Quantum Max Cut on a triangulated polyhedron with 10 vertices

On 10 qubits, hᵢⱼ = (1 − SWAPᵢⱼ)/2 projects on a singlet. Bound the top eigenvalue λ of Σ hᵢⱼ over the 24 edges 1–2, 1–4, 1–5, 2–3, 2–4, 2–5, 2–7, 2–8, 3–4, 3–8, 4–5, 4–8, 4–10, 5–6, 5–7, 5–10, 6–7, 6–10, 7–8, 7–9, 7–10, 8–9, 8–10, 9–10.

Bounds are rounded outwards (lower ones down, upper ones up). Percentages come from the printed bounds, and the share of λ that the matching achieves is rounded down.

Any state's score bounds λ from below. A maximum cut, {1,2,3,6,9,10} | {4,5,7,8}, misses 1–2, 2–3, 4–5, 4–8, 5–7, 6–10, 7–8, 9–10, and scores 16/2 as a product state. Singlets on the matching 1–2, 3–8, 4–10, 5–6, 7–9 leave 1/4 on the other edges, and score 5 + 19/4 = 9.75.

From above, a star of d edges has Σh ≤ (d+1)/2, so the positive parts of 2⟨h⟩ − 1 form a fractional matching. Its dual, yᵢ + yⱼ ≥ 1 with y = 1/2 on every vertex, gives λ ≤ (24 + 5)/2 = 14.5.

Squares of Hermitian operators are nonnegative, and expand by h² = h and {hᵢⱼ, hᵢₖ} = (hᵢⱼ + hᵢₖ − hⱼₖ)/2. Images are under the 8 symmetries generated by (2 4)(7 10), (1 3)(5 8)(6 9) and (1 6)(2 7)(3 9)(4 10).
  (7 − 2(h₁,₂ + h₂,₃ + h₂,₅ + h₂,₈) − 3(h₂,₄ + h₂,₇))² ≤ 49 − 12(h₁,₂ + h₂,₃ + h₂,₅ + h₂,₈) − 16.5(h₂,₄ + h₂,₇) − 3(h₁,₄ + h₃,₄ + h₄,₅ + h₄,₈ + h₅,₇ + h₇,₈) − 2(h₁,₅ + h₃,₈) (non-edges dropped), weight 2, 4 images
  (10 − 4(h₁,₂ + h₂,₃ + h₂,₄ + h₂,₇) − 3(h₂,₅ + h₂,₈))² ≤ 100 − 28(h₁,₂ + h₂,₃ + h₂,₄ + h₂,₇) − 22.5(h₂,₅ + h₂,₈) − 8(h₁,₄ + h₃,₄) − 6(h₁,₅ + h₃,₈ + h₄,₅ + h₄,₈ + h₅,₇ + h₇,₈) (non-edges dropped), weight 4, 4 images
  (3 − 2(h₁,₂ + h₁,₅ + h₂,₅))² = 9 − 6(h₁,₂ + h₁,₅ + h₂,₅), weight 19, 8 images
The weighted sum is ≥ 0, with constant 4×2×49 + 4×4×100 + 8×19×9 = 3360. Dropping non-edges, each coefficient of −h should reach 288:
  8 edges like 1–2: 2×12 + 2×3 + 4×28 + 4×8 + 19×6 = 288
  1–5, 3–8, 5–6, 8–9: 2×2×2 + 2×4×6 + 2×19×6 = 284, short by 4 each
  2–4, 7–10: 2×2×16.5 + 2×4×28 = 290
  8 edges like 2–5: 2×12 + 2×2×3 + 4×22.5 + 2×4×6 + 19×6 = 288
  2–7, 4–10: 2×2×16.5 + 2×4×28 = 290
Since h ≤ 1, λ ≤ (3360 + 16)/288 < 11.7223.

Diagonalization certifies 10.55784 ≤ λ ≤ 10.55785. Measured from the lower end, the stars are 37% off and these squares 11%. At level k of a hierarchy, a semidefinite program finds the best sum of squares of degree-k polynomials in Paulis or swaps:
  Pauli level 1 (12 moments): λ ≤ 13.4593, 27% off
  swap level 1 (121 moments): λ ≤ 10.9234, 3.5% off
  Pauli level 2 (121 moments, 0.1 s): λ ≤ 10.7625, 1.9% off
  swap level 1 plus products of two edges (568 moments, 2 s): λ ≤ 10.55785, <0.001% off

Uncertified ⟨h⟩ at swap level 1 (in brackets, the top eigenstate), for one edge of each symmetry class: 0.56 (0.60) on 1–2, 0.53 (0.30) on 1–5, 0.16 (0.04) on 2–4, 0.36 (0.45) on 2–5, 0.54 (0.45) on 2–7.

Total spin 5 scores 0. For each lower total spin S, the top eigenvalue, and its bound from swap level 1 with ⟨hS²⟩ = S(S+1)⟨h⟩ imposed:
  S = 4, irrep [9,1], dimension 10 − 1 = 9: 4; bound 4.092
  S = 3, irrep [8,2], dimension 45 − 10 = 35: 7.171; bound 7.230
  S = 2, irrep [7,3], dimension 120 − 45 = 75: 9.202; bound 9.383
  S = 1, irrep [6,4], dimension 210 − 120 = 90: 10.354; bound 10.578
  S = 0, irrep [5,5], dimension 252 − 210 = 42: 10.558; bound 10.872
Only S = 0 and 1 have bounds reaching λ.

By the printed squares alone, the matching achieves 9.75/11.7223 ≥ 83.1% of λ.